A nuclear rotor with a frozen quasiparticle at spin 61/2: bounds from sums of squares

A rigid core with rotational constants a_k = 3, 12, 4 carries a fixed angular momentum j = (0, 0, 13/2). Its energy is Σ a_k (S_k − j_k)², less the constant 169. On the 62 states of S = 61/2, with [S_x, S_y] = iS_z,
H = 3 S_x² + 12 S_y² + 4 S_z² − 52 S_z.
Bound the lowest eigenvalue E.

Bounds are rounded outwards (lower ones down, upper ones up). Gaps and percentages come from the printed numbers, unless stated otherwise.

A coherent state along the unit vector n has ⟨S_x²⟩ = 915 n_x² + 15.25, so ⟨H⟩ = 2745 n_x² + 10980 n_y² + 3660 n_z² − 1586 n_z + 289.75. At n = (0.5, 0, √0.75), E ≤ 2347.5. At the unrounded minimum the curvatures of ⟨H⟩/S are 14.93 and 540.0, so harmonic fluctuations would lower its 2347.48 by (√540.0 − √14.93)²/4, to 2253.64 (uncertified). With m the projection on the unrounded best n, the states m = 59/2 and 57/2 lie 277 and 547 above m = 61/2, and |⟨61/2|H|57/2⟩| ≈ 187. Mixing m ≥ 57/2 gives E ≤ 2289.58, m ≥ 53/2 gives E ≤ 2269.90, m ≥ 45/2 gives E ≤ 2255.77 and m ≥ 29/2 gives E ≤ 2245.98.

Berezin–Lieb. H is an integral over coherent-state projectors, which resolve the identity, of a function found by S_x → 31.5 n_x and S_x² → 31.5·32 n_x² − 15.75. So E is at least that function's minimum on the sphere. The function is 3024 n_x² + 12096 n_y² + 4032 n_z² − 1638 n_z − 299.25. Adding −3024 (n² − 1) and completing squares, E ≥ −299.25 + 3024 − 819²/1008 ≥ 2059.3.

Real squares. Adding −3 times the Casimir S_x² + S_y² + S_z² = 960.75 gives H − 2882.25 = 9 S_y² + S_z² − 52 S_z. Completing each square, E ≥ 2882.25 − 26² ≥ 2206.2. Equality would need the sharp values S_y = 0 and S_z = 26, against ΔS_x ΔS_y ≥ |⟨S_z⟩|/2 = 13.

Complex squares are positive too, and bring in the commutators:
A = 0.01 S_x + 0.3 iS_y, A†A = 0.0001 S_x² + 0.09 S_y² − 0.003 S_z,
B = 1.01 S_z − 25.85, B†B = 1.0201 S_z² − 52.217 S_z + 668.2225.
With −2.99 times the Casimir,
H − 2872.6425 = 0.01 S_x² + 9.01 S_y² + 1.01 S_z² − 52 S_z = A†A/0.01 + B†B/1.01 + r S_y² − 25.85²/1.01,
where r = 9.01 − 0.3²/0.01 ≈ 0.010 > 0. So E ≥ 2872.6425 − 25.85²/1.01 ≥ 2211.03.

Diagonalization gives E ≤ 2234.595, which is about 113 below the best coherent state's 2347.48. Gaps are shares of that 113. The ground state's unrounded moments give ⟨A†A/0.01⟩ ≈ 5.8, ⟨B†B/1.01⟩ ≈ 18 and ⟨r S_y²⟩ ≈ 0.014. The harmonic estimate is too high by 17%. The best sums of squares of polynomials of degree d in the spin give these bounds, beside the (uncertified) moments of their dual solutions. Each row has its own certificate, which isn't printed, so d = 1 can beat the rounded squares above.
d | operators | E ≥ | gap | ⟨S_x²⟩ | ⟨S_y²⟩ | ⟨S_z²⟩ | ⟨S_z⟩ | time
1 | 4 | 2211.215 | 21% | 313.12 | 0.52 | 647.12 | 25.44 | 20 ms
2 | 9 | 2234.222 | 0.33% | 177.05 | 1.38 | 782.32 | 27.75 | 60 ms
3 | 16 | 2234.590 | 0.0044% | 171.64 | 1.38 | 787.73 | 27.84 | 0.1 s
exact | – | 2234.594 | – | 171.49 | 1.38 | 787.87 | 27.85 | –

For other spins, with the linear terms multiplied by S/30.5, the energy, that scale and each method's gap are below. The row S = 61/2 uses the figures above, and the others unrounded ones.
S | E ≤ | scale | Berezin–Lieb | real squares | d = 1 | d = 2
15/2 | 159.1 | 25.9 | 189% | 34% | 23% | 0.15%
15 | 571.2 | 54.7 | 164% | 27% | 20% | 0.15%
61/2 | 2234.6 | 113 | 155% | 25% | 21% | 0.33%
61 | 8708.0 | 217 | 163% | 30% | 28% | 1.3%